Four electrons on a ring with a well

Four electrons (ħ = m = 1) move in the continuum on a ring of circumference 10, with −5 ≤ x ≤ 5, in the potential v(x) = −0.2χ[−0.25, 0.25], where χ is 1 on its interval and 0 elsewhere. They have the softened Coulomb repulsion w(r) = 0.5/√(r² + 0.0625) along the chord r = (10/π)|sin(πΔx/10)|. E is the lowest singlet without flux. What does a flux Φ of half a quantum do?

Bounds, including those on w and one-electron levels, are rounded outwards (lower ones down, upper ones up). Gaps come from the printed numbers.

The lowest one-electron levels are:
Φ | orbital | free wavenumber | energy to first order in v | certified at least
0 | 1 | 0 | 0 − 0.010 | −0.012
0 | 2, 3 | ±(1/5)π | 0.197 − 0.010 ± 0.010 | 0.177, 0.197
0 | 4, 5 | ±(2/5)π | 0.790 − 0.010 ± 0.009 | 0.770, 0.788
0 | 6, 7 | ±(3/5)π | 1.777 − 0.010 ± 0.009 | 1.758, 1.775
½ | 1, 2 | ±(1/10)π | 0.049 − 0.010 ± 0.010 | 0.027, 0.049
½ | 3, 4 | ±(3/10)π | 0.444 − 0.010 ± 0.010 | 0.424, 0.443
Dropping w gives E ≥ −2 × 0.012 + 2 × 0.177 = 0.330, and w ≥ w(10/π) ≥ 0.156 for each of six pairs raises that to 1.266.

A preliminary trial state gives E ≤ 2.15. Bazley's inequality w ≥ P[P(w + c)⁻¹P]⁻¹P − c holds for any projection P and shift c > 0. If P keeps the orbital products with energy under the cutoff 2.15 + 6c, all others stay at or above 2.15, and a finite matrix gives the bound. Projected singly, the pairs in the orbitals (1,1,2,2), even or odd under exchange, would trade means for harmonic means:
pair | number | ⟨w⟩ | 1/⟨1/(w + 0.05)⟩ − 0.05
(1,1) even | 1 | 0.398 | 0.255
(1,2) odd | 3 | 0.394 − 0.197 ≈ 0.197 | 0.185
(1,2) even | 1 | 0.394 + 0.197 ≈ 0.591 | 0.374
(2,2) even | 1 | 0.463 | 0.266
First order is about 0.330 + 0.398 + 3 × 0.197 + 0.591 + 0.463 ≈ 2.373. The cutoff 2.45 keeps 61 singlets and gives 2.027. That matrix's lowest state has a different spatial symmetry from the best trial state, whose main configurations in the first eight orbitals have these uncertified weights.
orbitals | energy | in the best trial state
(1,1,2,3) | −2 × 0.012 + 0.177 + 0.197 = 0.350 | 0.8740
(1,2,3,4) | −0.012 + 0.177 + 0.197 + 0.770 = 1.132 | 0.0724
(2,3,4,4) | 0.177 + 0.197 + 2 × 0.770 = 1.914 | 0.0133
(1,1,2,7) | −2 × 0.012 + 0.177 + 1.775 = 1.928 | 0.0081
(1,1,3,6) | −2 × 0.012 + 0.197 + 1.758 = 1.931 | 0.0075
(1,2,2,3) | −0.012 + 2 × 0.177 + 0.197 = 0.539 | 0.0055
(2,3,5,5) | 0.177 + 0.197 + 2 × 0.788 = 1.950 | 0.0041
all others | – | 0.0151

Rayleigh–Ritz gives upper bounds, and gaps are relative to w's effect, 1.80.
c | cutoff | states | lower | upper | gap | time
0.05 | 2.45 | 61 | 2.02 | 2.16 | 7.8% | 40 ms
0.3 | 3.95 | 167 | 2.088 | 2.136 | 2.7% | 70 ms
0.7 | 6.35 | 414 | 2.106 | 2.133 | 1.5% | 0.14 s
1.5 | 11.15 | 1292 | 2.1208 | 2.1291 | 0.46% | 1.0 s
So 2.1208 ≤ E ≤ 2.1291. The trial state has ⟨Σw⟩ ≈ 1.63 and largest natural occupations 1.876, 0.997, 0.996, 0.107.

The same method encloses the other states.
state | bound without w | main orbitals and weight | lower | upper | minus E
lowest triplet at Φ = 0 | 0.350 | (1,1,2,3), 90% | 2.033 | 2.049 | [−0.0961, −0.0718]
lowest quintet at Φ = 0 | 1.132 | (1,2,3,4), 99% | 2.52845 | 2.52890 | [0.39935, 0.40810]
lowest singlet at Φ = ½ | 0.152 | (1,1,2,2), 88% | 1.9275 | 1.9359 | [−0.2016, −0.1849]
lowest triplet at Φ = ½ | 0.527 | (1,1,2,3), 62% | 2.195 | 2.208 | [0.0659, 0.0872]
lowest quintet at Φ = ½ | 0.943 | (1,2,3,4), 99% | 2.34196 | 2.34242 | [0.21286, 0.22162]
The flux lowers the ground state by between 0.0971 and 0.1215. The ground state is a triplet at Φ = 0 and a singlet at Φ = ½.

Other repulsions give:
w | ground state at Φ = 0 | at Φ = ½ | shift
0.05/√(r² + 0.0625) | singlet [0.53106, 0.53200] | singlet [0.34748, 0.34839] | [−0.18452, −0.18267]
0.125/√(r² + 0.0625) | triplet [0.7976, 0.8005] | singlet [0.6286, 0.6321] | [−0.1719, −0.1655]
0.25/√(r² + 0.0625) | triplet [1.2239, 1.2315] | singlet [1.0770, 1.0859] | [−0.1545, −0.1380]
0.75/√(r² + 0.0625) | triplet [2.800, 2.821] | singlet [2.711, 2.735] | [−0.110, −0.065]